Two-electron density-matrix bounds for H₂GeSe with Ge–H1 at 3.1 Å, (10e, 9o)

The model geometry is planar C2v, with these bond lengths in Å: Ge–Se 2.15; each Ge–H 1.54. Angle: H1–Ge–H2 111°. From there Ge–H1 is set to 3.1 Å, the pieces moving rigidly. H is the Coulomb Hamiltonian of 10 electrons in the 9 natural orbitals of a ¹A′ CASSCF/cc-pVDZ solution, with 29 inner orbitals (21 a′, 8 a″) kept full. This finite model is defined by its integrals in double precision, and its lower bounds say nothing about the continuum.

Orbitals (Cs labels; main atomic weights):
1 (a′): σ(Ge–Se, Ge–H2); Se 4p 38%, Ge 4s 30%, H2 1s 17%
2 (a′): mixed; Se 4p 46%, H2 1s 19%, Ge 4s 17%
3 (a′): σ(Ge–Se, Ge–H2); Se 4p 50%, Ge 4p 28%
4 (a″): π(Ge–Se); Se 4p 72%, Ge 4p 27%
5 (a′): σ(Ge–H1); H1 1s 51%, Ge 4p 22%
6 (a′): σ*(Ge–H1); H1 1s 48%, Ge 4p 21%, Se 4p 13%
7 (a″): π*(Ge–Se); Ge 4p 69%, Se 4p 27%
8 (a′): σ*(Ge–Se, Ge–H2); Ge 4p 33%, Se 4p 24%, Ge 4s 19%
9 (a′): σ*(Ge–Se, Ge–H2); Ge 4p 50%, H2 1s 23%, non-valence 10%

The determinant Φ with occupations |222220000⟩ lies at −4476.1331 hartree. E is H's lowest singlet eigenvalue, in millihartree (mEh) from there, and −E will be called the correlation energy. How closely does each positivity condition bound E, and what does it forbid?

Energy bounds are rounded outwards (lower ones down, upper ones up). The gaps and percentages that follow come from the printed numbers, and are rounded down where marked ≥.

⟨H⟩ is linear in the one- and two-electron density matrices (the moments), so its minimum under conditions that every state obeys is a lower bound, here certified in interval arithmetic. The minimizing moments are called the optimum. With annihilators a, occupations n = a†a and their total N, ⟨B†B⟩ ≥ 0 for any linear combination B of monomials aa (D), a†a† (Q) or a†a (G). For aaa (T1) or a†aa (T2), the three-electron terms cancel in ⟨B†B + BB†⟩ ≥ 0. The moments are spin-invariant, and obey the sum rules ⟨X(N − 10)⟩ = ⟨XS_z⟩ = 0 for X = 1 or a†a. So the 10 electrons form 15 singlet and 30 triplet pairs, and the 8 holes 10 and 18. The 990 distinct moments fill blocks of these sizes.
operators | A′ | A″
D, Q, spin 0 | 31 | 14
D, Q, spin 1 | 22 | 14
G, spin 0 | 53 | 28
G, spin 1 | 53 | 28
T1, spin 1/2 | 140 | 100
T1, spin 3/2 | 42 | 42
T2, spin 1/2 | 427 | 302
T2, spin 3/2 | 182 | 142

H couples Φ by V = 147 mEh to a function with occupations |222202000⟩ that lies Δ = 163 above it, so those two alone reach about Δ/2 − √(V² + Δ²/4) = −87. Full CI (2,744 ¹A′ functions) gives a state Ψ with the leading weights |222220000⟩ 0.684, |222202000⟩ 0.235, |222020200⟩ 0.013, |221121100⟩ 0.0058, |222002200⟩ 0.0043, |212121100⟩ 0.0037 and occupations 1.981, 1.973, 1.960, 1.930, 1.487, 0.533, 0.075, 0.036, 0.024. Ψ proves E ≤ −156.154 and is numerically exact, so a lower bound's gap to that is its own slack. Among cheaper upper bounds, CISD (133 functions) gives −133, CISDT (563 functions) gives −141.5 and CISDTQ (1,429 functions) gives −154.96.

In the ladder, Pauli caps each spin orbital at one electron. An eigenvalue is the least value of a condition's mean square over B with coefficients of norm 1, and the last column has those below −10⁻⁵ of the next two conditions, at each optimum.
conditions | E ≥ | gap | gap over −E | seconds | eigenvalues
D | −4875 | 4718.846 | 3022% | 0.3 | Q −4.0, G −20
D+Pauli | −3547 | 3390.846 | 2171% | 0.3 | Q −1.0, G −7.0
DQ | −635 | 478.846 | 307% | 0.3 | G −1.8, T1 −0.43
DG | −191.8 | 35.646 | 23% | 0.4 | Q −0.13, T1 −0.13
DQG | −178.0 | 21.846 | 14% | 0.5 | T1 −0.020, T2 −0.028
DQG+T1 | −166.23 | 10.076 | 6.5% | 1.2 | T2 −0.0071
DQG+T2 | −157.153 | 0.999 | 0.64% | 11 | T1 −0.00023
DQG+T1+T2 | −157.145 | 0.991 | 0.63% | 13 | –

D alone lets orbital 3 [σ(Ge–Se, Ge–H2)] hold 3.77 electrons, and Pauli closes 28% of the D gap.

The D+Pauli optimum violates Q, for example on orbital 1 [σ(Ge–Se, Ge–H2)]. For B = a†₁↑a†₁↓, B†B = (1−n₁↑)(1−n₁↓) = 1 − n₁↑ − n₁↓ + n₁↑n₁↓ has the mean 0.003 in Ψ, but −0.672 in that optimum. In all, Q closes 86% of the D+Pauli gap. Imposing this inequality alone gives E ≥ −3532, or 0.5% of the gain from Q.

The DQ optimum violates G, for example on orbitals 1 [σ(Ge–Se, Ge–H2)], 5 [σ(Ge–H1)], 6 [σ*(Ge–H1)] and 8 [σ*(Ge–Se, Ge–H2)]. Take B₁ = a†₆↑a₁↓ and B₂ = a†₅↑a₈↓.
rounded mean of | Ψ | DQ
B₁†B₁ = n₁↓(1−n₆↑) = n₁↓ − n₁↓n₆↑ | 0.727 | 0.319
B₂†B₂ = (1−n₅↑)n₈↓ = n₈↓ − n₅↑n₈↓ | 0.005 | −0.009
B₁†B₂ = a†₁↓a₆↑a†₅↑a₈↓ = a†₁↓a†₅↑a₈↓a₆↑ | −0.002 | 0.309
The last column's −0.009 for B₂ is already impossible, and the cross term makes it worse. For B = B₁ − B₂, ⟨B†B⟩ = 0.319 − 0.009 − 2×0.309 = −0.308, against 0.736 in Ψ. In all, G closes 95% of the DQ gap. Imposing this 2×2 block alone gives E ≥ −631, or 0.9% of the gain from G. All of G on these 4 orbitals gives E ≥ −602, or 7.2% of that gain.

The DG optimum violates Q, for example on orbitals 2 [mixed], 5 [σ(Ge–H1)] and 6 [σ*(Ge–H1)]. Take B₁ = a†₆↑a†₆↓, B₂ = a†₅↑a†₅↓ and B₃ = a†₂↑a†₂↓.
rounded mean of | Ψ | DG
B₁†B₁ = (1−n₆↑)(1−n₆↓) = 1 − n₆↑ − n₆↓ + n₆↑n₆↓ | 0.720 | 0.672
B₂†B₂ = (1−n₅↑)(1−n₅↓) = 1 − n₅↑ − n₅↓ + n₅↑n₅↓ | 0.248 | 0.227
B₃†B₃ = (1−n₂↑)(1−n₂↓) = 1 − n₂↑ − n₂↓ + n₂↑n₂↓ | 0.003 | 0.004
B₁†B₂ = a₆↓a₆↑a†₅↑a†₅↓ = a†₅↑a†₅↓a₆↓a₆↑ | −0.420 | −0.411
B₁†B₃ = a₆↓a₆↑a†₂↑a†₂↓ = a†₂↑a†₂↓a₆↓a₆↑ | −0.009 | −0.064
B₂†B₃ = a₅↓a₅↑a†₂↑a†₂↓ = a†₂↑a†₂↓a₅↓a₅↑ | 0.006 | −0.022
For B = B₁ + 2B₂ + 2B₃, the last column gives ⟨B†B⟩ = 0.672 + 4×0.227 + 4×0.004 − 4×0.411 − 4×0.064 − 8×0.022 = −0.480, against 0.056 in Ψ. In all, Q closes 39% of the DG gap. Imposing this 3×3 block alone gives E ≥ −191.3, or 3.6% of the gain from Q. All of Q on these 3 orbitals gives E ≥ −189.6, or 16% of that gain.

The DQG optimum violates T1, for example on orbitals 4 [π(Ge–Se)] and 7 [π*(Ge–Se)]. For B = a₇↑a₄↓a₄↑ (braces are anticommutators), {B†, B} = n₄↑n₄↓n₇↑ + (1−n₄↑)(1−n₄↓)(1−n₇↑) = 1 − n₄↑ − n₄↓ − n₇↑ + n₄↑n₄↓ + n₄↑n₇↑ + n₄↓n₇↑ has the mean 0.004 in Ψ, but −0.004 in that optimum. In all, T1 closes 54% of the DQG gap. Imposing this inequality alone gains next to nothing. All of T1 on these 2 orbitals gains next to nothing.

The DQG optimum violates T2, for example on orbitals 4 [π(Ge–Se)], 6 [σ*(Ge–H1)] and 7 [π*(Ge–Se)]. For B = a†₆↓a₇↑a₄↑, {B†, B} = n₄↑(1−n₆↓)n₇↑ + (1−n₄↑)n₆↓(1−n₇↑) = n₆↓ − n₄↑n₆↓ + n₄↑n₇↑ − n₆↓n₇↑ has the mean 0.003 in Ψ, but −0.005 in that optimum. In all, T2 closes 95% of the DQG gap. Imposing this inequality alone gains next to nothing. All of T2 on these 3 orbitals gains next to nothing.

T2 closes 90% of the DQG+T1 gap. Its eigenvalue −0.0071 at that optimum belongs to B = 0.20 a†₂↑a₈↑a₁↑ + 0.18 a†₂↓a₈↑a₁↓ + 0.18 a†₉↓a₈↓a₈↑ + 0.17 a†₁↑a₈↑a₂↑ + 0.15 a†₁↓a₈↑a₂↓ + …

The optima's moments, here and above, are uncertified. In this selection, n with no arrow counts both spins, and S is an orbital's spin.
rounded mean of | Ψ | DQG+T1+T2 | DQG+T1 | DQG | DQ
n₁ | 1.981 | 1.980 | 1.975 | 1.967 | 1.580
n₂ | 1.973 | 1.971 | 1.963 | 1.957 | 1.526
n₃ | 1.960 | 1.958 | 1.954 | 1.950 | 1.569
n₄ | 1.930 | 1.927 | 1.919 | 1.907 | 1.530
n₅ | 1.487 | 1.486 | 1.476 | 1.489 | 1.102
n₆ | 0.533 | 0.535 | 0.547 | 0.550 | 1.048
n₇ | 0.075 | 0.079 | 0.095 | 0.099 | 0.777
n₈ | 0.036 | 0.038 | 0.044 | 0.044 | 0.505
n₉ | 0.024 | 0.025 | 0.027 | 0.036 | 0.364
a†₆↑a†₆↓a₅↓a₅↑ | −0.420 | −0.419 | −0.420 | −0.419 | 0.025
a†₇↑a†₇↓a₄↓a₄↑ | −0.132 | −0.133 | −0.142 | −0.141 | −0.202
a†₈↑a†₈↓a₁↓a₁↑ | −0.045 | −0.046 | −0.061 | −0.079 | −0.067
S₄·S₇ | −0.017 | −0.016 | −0.016 | −0.015 | −0.009
S₃·S₆ | −0.007 | −0.007 | −0.005 | −0.004 | 0.008

So −157.145 ≤ E ≤ −156.154. CISD provably holds at least 133/178.0 ≥ 74.7% of the correlation energy by DQG, and 133/157.145 ≥ 84.6% by DQG+T1+T2.